From D towards DQG, one inequality at a time: the phenoxyl radical (C₆H₅O) with C1–O at 2.1 Å, (5e, 4o)

The model geometry is planar C2v, with these bond lengths in Å: C1–O 1.24; C1–C2, C1–C6 1.45; C2–C3, C5–C6 1.37; C3–C4, C4–C5 1.40; C2–H1, C6–H5 1.08; C3–H2, C5–H4 1.08; C4–H3 1.08. Angles: C6–C1–C2 116°, C3–C2–C1 121°, H1–C2–C1 117°, H2–C3–C2 120°. From there C1–O is set to 2.1 Å, the pieces moving rigidly. H is the Coulomb Hamiltonian of 5 electrons in the 4 natural orbitals of a ²B₁ CASSCF/6-31G solution, with 22 inner orbitals (12 a₁, 1 a₂, 2 b₁, 7 b₂) kept full. This finite model is defined by its integrals in double precision, and its lower bounds say nothing about the continuum.

Orbitals (C2v labels; main atomic weights):
1 (b₂): mixed; O 2p 77%, C2/C6 2p 10%
2 (a₁): σ(C1–O); O 2p 59%, C1 2p 31%
3 (b₁): O 2pπ
4 (a₁): σ*(C1–O); C1 2p 41%, O 2p 40%

The determinant Φ with occupations |2210⟩ and unpaired spins up lies at −304.6864 hartree. E is H's lowest doublet eigenvalue, in millihartree (mEh) from there, and −E will be called the correlation energy. Starting from the D lower bound, how much does each short violated inequality of type Q or G buy?

Energy bounds are rounded outwards (lower ones down, upper ones up). The gaps and percentages that follow come from the printed numbers, and are rounded up where marked ≤.

⟨H⟩ is linear in the one- and two-electron density matrices (the moments), so its minimum under conditions that every state obeys is a lower bound, here certified in interval arithmetic. The minimizing moments are called the optimum. With annihilators a, occupations n = a†a and their total N, ⟨B†B⟩ ≥ 0 for any linear combination B of monomials aa (D), a†a† (Q) or a†a (G). With S_z = S = 1/2, the sum rules are ⟨X(N↑ − 3)⟩ = ⟨X(N↓ − 2)⟩ = ⟨XS₊⟩ = 0 for X = 1 or a†a.

Full CI (5 ²B₁ functions) gives a state Ψ with the leading weights |2210⟩ 0.845, |2012⟩ 0.114, |2111⟩ 0.040, |0212⟩ 0.00036 and occupations 1.999, 1.731, 1.000, 0.270. Ψ proves E ≤ −85.0293 and is numerically exact, so a lower bound's gap to that is its own slack. D gives E ≥ −719.7, a gap of 746% of the correlation energy, and DQG gives E ≥ −85.0294 (≤ 0.00012%, in 0.06 s). Each step below finds a few monomials that expose a violation in the last optimum, imposes the condition on all their combinations (a small block of its matrix), and minimizes again. Progress is given as a share of the way from D to DQG. Moments are uncertified, and those of the D optimum include the occupations 0.000, 1.627, 2.500, 0.873.

Step 1. The optimum violates Q on orbital 3 [O 2pπ]. For B = a†₃↑a†₃↓, B†B = (1−n₃↑)(1−n₃↓) = 1 − n₃↑ − n₃↓ + n₃↑n₃↓ has the rounded mean 0.000 in Ψ, but −1.500 in that optimum. Then E ≥ −639.5, up by 80.2, and 13% of the way.

Step 2. The optimum violates Q on orbitals 2 [σ(C1–O)] and 4 [σ*(C1–O)]. Take B₁ = a†₄↑a†₄↓ and B₂ = a†₂↑a†₂↓.
rounded mean of | Ψ | after step 1
B₁†B₁ = (1−n₄↑)(1−n₄↓) = 1 − n₄↑ − n₄↓ + n₄↑n₄↓ | 0.845 | 0.197
B₂†B₂ = (1−n₂↑)(1−n₂↓) = 1 − n₂↑ − n₂↓ + n₂↑n₂↓ | 0.114 | 0.116
B₁†B₂ = a₄↓a₄↑a†₂↑a†₂↓ = a†₂↑a†₂↓a₄↓a₄↑ | −0.311 | −1.129
For B = B₁ + B₂, the last column gives ⟨B†B⟩ = 0.197 + 0.116 − 2×1.129 = −1.945, against 0.337 in Ψ. Then E ≥ −438.8, up by 200.7, and 44% of the way.

Step 3. The optimum violates G on orbitals 1 [mixed] and 2 [σ(C1–O)]. Take B₁ = a†₂↓a₁↓ and B₂ = a†₁↑a₂↑.
rounded mean of | Ψ | after step 2
B₁†B₁ = n₁↓(1−n₂↓) = n₁↓ − n₁↓n₂↓ | 0.148 | 0.000
B₂†B₂ = (1−n₁↑)n₂↑ = n₂↑ − n₁↑n₂↑ | 0.000 | −0.173
B₁†B₂ = a†₁↓a₂↓a†₁↑a₂↑ = a†₁↑a†₁↓a₂↓a₂↑ | 0.006 | −1.176
The last column's −0.173 for B₂ is already impossible, and the cross term makes it worse. For B = B₁ + B₂, ⟨B†B⟩ = 0.000 − 0.173 − 2×1.176 = −2.525, against 0.160 in Ψ. Then E ≥ −424.8, up by 14.0, and 46% of the way.

Step 4. The optimum violates G on orbitals 1 [mixed] and 2 [σ(C1–O)]. For B = a†₂↑a₁↑, B†B = n₁↑(1−n₂↑) = n₁↑ − n₁↑n₂↑ has the mean 0.121 in Ψ, but −0.537 in that optimum. Then E ≥ −402.2, up by 22.6, and 50% of the way.

Step 5. The optimum violates G on orbitals 2 [σ(C1–O)], 3 [O 2pπ] and 4 [σ*(C1–O)]. Take B₁ = a†₂↑a₃↓ and B₂ = a†₄↑a₃↓.
rounded mean of | Ψ | after step 4
B₁†B₁ = (1−n₂↑)n₃↓ = n₃↓ − n₂↑n₃↓ | 0.000 | −0.058
B₂†B₂ = n₃↓(1−n₄↑) = n₃↓ − n₃↓n₄↑ | 0.000 | −0.109
B₁†B₂ = −n₃↓a†₄↑a₂↑ | 0.000 | 0.515
The last column's −0.109 for B₂ is already impossible, and the cross term makes it worse. For B = B₁ − B₂, ⟨B†B⟩ = −0.058 − 0.109 − 2×0.515 = −1.197, against 0.000 in Ψ. Then E ≥ −393.1, up by 9.1, and 51% of the way.

Step 6. The optimum violates G on orbitals 2 [σ(C1–O)], 3 [O 2pπ] and 4 [σ*(C1–O)]. Take B₁ = a†₃↑a₂↓ and B₂ = a†₃↑a₄↓.
rounded mean of | Ψ | after step 5
B₁†B₁ = n₂↓(1−n₃↑) = n₂↓ − n₂↓n₃↑ | 0.000 | −0.073
B₂†B₂ = (1−n₃↑)n₄↓ = n₄↓ − n₃↑n₄↓ | 0.000 | −0.260
B₁†B₂ = (1 − n₃↑)a†₂↓a₄↓ | 0.000 | 0.726
The last column's −0.260 for B₂ is already impossible, and the cross term makes it worse. For B = B₁ − B₂, ⟨B†B⟩ = −0.073 − 0.260 − 2×0.726 = −1.785, against 0.000 in Ψ. Then E ≥ −329.8, up by 63.3, and 61% of the way.

Step 7. The optimum violates Q on orbitals 1 [mixed] and 2 [σ(C1–O)]. For B = a†₁↑a†₂↓, B†B = (1−n₁↑)(1−n₂↓) = 1 − n₁↑ − n₂↓ + n₁↑n₂↓ has the rounded mean 0.000 in Ψ, but −0.394 in that optimum. Then E ≥ −316.4, up by 13.4, and 64% of the way.

Step 8. The optimum violates G on orbitals 1 [mixed] and 3 [O 2pπ]. For B = a†₃↑a₁↓, B†B = n₁↓(1−n₃↑) = n₁↓ − n₁↓n₃↑ has the mean 0.027 in Ψ, but −0.615 in that optimum. Then E ≥ −290.4, up by 26.0, and 68% of the way.

Step 9. The optimum violates G on orbitals 1 [mixed] and 3 [O 2pπ]. Take B₁ = a†₁↑a₃↓ and B₂ = a†₃↑a₁↓.
rounded mean of | Ψ | after step 8
B₁†B₁ = (1−n₁↑)n₃↓ = n₃↓ − n₁↑n₃↓ | 0.000 | 0.244
B₂†B₂ = n₁↓(1−n₃↑) = n₁↓ − n₁↓n₃↑ | 0.027 | 0.000
B₁†B₂ = a†₃↓a₁↑a†₃↑a₁↓ = −a†₃↑a†₃↓a₁↓a₁↑ | 0.000 | 0.584
In the last column B₂ has a mean square of about zero, which by Cauchy–Schwarz leaves no room for such a cross term. For B = B₁ − B₂, ⟨B†B⟩ = 0.244 + 0.000 − 2×0.584 = −0.924, against 0.027 in Ψ. Then E ≥ −282.3, up by 8.1, and 69% of the way.

Step 10. The optimum violates G on orbitals 2 [σ(C1–O)] and 3 [O 2pπ]. Take B₁ = a†₃↑a₂↑ and B₂ = a†₂↓a₃↓.
rounded mean of | Ψ | after step 9
B₁†B₁ = n₂↑(1−n₃↑) = n₂↑ − n₂↑n₃↑ | 0.027 | 0.351
B₂†B₂ = (1−n₂↓)n₃↓ = n₃↓ − n₂↓n₃↓ | 0.027 | 0.084
B₁†B₂ = a†₂↑a₃↑a†₂↓a₃↓ = a†₂↑a†₂↓a₃↓a₃↑ | 0.000 | −0.691
In the last column the cross term's size exceeds the Cauchy–Schwarz limit √(0.351×0.084) = 0.172. For B = B₁ + B₂, ⟨B†B⟩ = 0.351 + 0.084 − 2×0.691 = −0.947, against 0.054 in Ψ. Then E ≥ −272.9, up by 9.4, and 70% of the way.

Some later steps, taken in the same way:
step | type | the block's lowest eigenvalue | E ≥ | of the way | gap over −E
15 | Q | −0.29 | −181.3 | 85% | 113%
20 | G | −0.22 | −144.4 | 91% | 70%
30 | G | −0.064 | −98.0 | 98% | 15%
40 | G | −0.020 | −87.0 | 99.7% | 2.3%

At step 10, withdrawing the block of step 1, 2, 3, 4, 5, 6, 7, 8, 9 or 10 would cost under 0.1, 329.3, 8.9, 2.4, 104.7, 67.7, 30.6, under 0.1, 12.8 or 9.4 mEh. After step 40, the whole matrices still have an eigenvalue of −0.015 in Q and −0.032 in G.